Gap of a frustration-free condensate with 4 modes

N bosons with annihilators a, b, c, d have the Hamiltonian H/N, where H = B₁†B₁ + 2B₂†B₂ + B₃†B₃ + B₄†B₄ and
B₁ = ab − 2b²
B₂ = 2ab − d²
B₃ = ac − cd
B₄ = ad − 4c²
Bound the least nonzero level Δ as N → ∞.

All bounds are rounded outwards (lower ones down, upper ones up). The percentage width comes from the printed bounds.

H is a sum of positive terms hᵢⱼ, one for each pair of particles. On monomials in the creation operators it acts by differentiation, and is an integer matrix. Two particles: H = [[9,−4,−8], [−2,8,0], [−4,0,4]] on ab,b²,d²; H = [[1,−1], [−1,1]] on ac,cd; H = [[1,−8], [−4,32]] on ad,c²; and H = 0 on any other pair. So a pair term has norm 33.

Upper bounds. A condensate φ on which every B vanishes has zero energy. Move one boson to an eigenvector of the weighted sum of ∇B∇Bᵀ/|φ|². That state is an eigenstate of H/N up to an error of order 1/√N, so each nonzero eigenvalue x is at least Δ. For example, by amplitudes a:b:c:d,
1:0:0:0 has [[0,0,0,0], [0,9,0,0], [0,0,1,0], [0,0,0,1]], x(x − 1)²(x − 9) = 0, so Δ ≤ 1.
2:1:1:2 has [[14,14,−16,−13], [14,36,0,−32], [−16,0,64,−16], [−13,−32,−16,37]]/10, x(100x³ − 1510x² + 6021x − 2624) = 0, so Δ ≤ 0.4954.

Lower bounds. H² sums products of pair terms that coincide (≥ 0), share one particle (T) or are disjoint (R ≥ 0). If T + tR ≥ κH for n particles and some fixed t, averaging over the n-subsets of N particles gives T + tR(n − 3)/(N − 3) ≥ κH(N − 2)/(n − 2). For large N the left side is at most H², so Δ ≥ κ/(n − 2). For n = 3, κ is the least generalized eigenvalue away from the zero mode. On the classes of connected states on which H acts:
a²b,a²d,ab²,ac²,ad²,b³,bd²,c²d: H = [[18,0,−4,0,−8,0,0,0], [0,2,0,−8,0,0,0,0], [−4,0,26,0,0,−12,−8,0], [0,−8,0,34,0,0,0,−2], [−8,0,0,0,6,0,0,−8], [0,0,−4,0,0,24,0,0], [0,0,−8,0,0,0,4,0], [0,0,0,−2,−8,0,0,34]], T = [[162,0,−108,0,−88,48,32,64], [0,2,0,−24,0,0,0,16], [−108,0,490,0,16,−396,−136,0], [0,−24,0,164,16,0,0,−132], [−88,0,16,16,50,0,0,−56], [16,0,−132,0,0,408,16,0], [32,0,−136,0,0,48,32,0], [64,16,0,−132,−56,0,0,164]], κ⁷ − 38κ⁶ + 214κ⁵ + 5752κ⁴ − 54767κ³ − 188074κ² + 2323824κ − 1112064 = 0, κ = −9.961
a²c,abc,acd,b²c,bcd,c³,cd²: H = [[2,0,−1,0,0,0,0], [0,10,0,−4,−1,0,−8], [−2,0,3,0,0,−24,−2], [0,−2,0,8,0,0,0], [0,−1,0,0,1,0,0], [0,0,−4,0,0,96,0], [0,−4,−1,0,0,0,6]], T = [[2,0,−3,0,0,24,2], [0,18,8,−4,−9,0,−24], [−6,8,72,0,0,−1584,−14], [0,−2,0,0,2,0,0], [0,−9,0,4,0,0,8], [8,0,−264,0,0,6144,8], [2,−12,−7,0,4,24,18]], κ⁶ − 66κ⁵ + 109κ⁴ + 1114κ³ − 1630κ² − 520κ + 504 = 0, κ = −3.901
abd,b²d,bc²,d³: H = [[10,−4,−8,−24], [−2,8,0,0], [−4,0,32,0], [−4,0,0,12]], T = [[82,−4,−72,−216], [−2,0,16,0], [−36,16,0,96], [−36,0,32,96]], κ³ − 8κ² − 9κ + 8 = 0, κ = −1.506
That proves nothing.

Lower bounds on Δ as n grows. Knabe's version uses only the n-particle gap ε and the pair term's norm, and the other columns are κ/(n − 2):
n | largest matrix | gap ε of H ≥ | Knabe (ε − 33)/(n − 2) | t = 0 | t = 1 | t = 100 | seconds
3 | 8 | 0.1716 | none | fails (≈ −10) | fails (≈ −10) | fails (≈ −10) | 0.01
4 | 21 | 0.2314 | none | fails (≈ −6.5) | fails (≈ −5.9) | fails (≈ −4.6) | 0.02
5 | 33 | 0.4705 | none | fails (≈ −5.0) | fails (≈ −4.2) | fails (≈ −1.2) | 0.02
7 | 69 | 0.9135 | none | fails (≈ −3.5) | fails (≈ −2.5) | 0.125 | 0.04
10 | 160 | 1.83 | none | fails (≈ −2.4) | fails (≈ −1.5) | 0.394 | 0.1
15 | 443 | 4.021 | none | fails (≈ −1.5) | fails (≈ −0.83) | 0.455 | 1

So 0.455 ≤ Δ ≤ 0.4954, a width of 8.2% of the upper bound. A worst state (uncertified) at n = 15, t = 100 has mean composition 41:12:9:38%, against 40:10:10:40% for the best condensate above.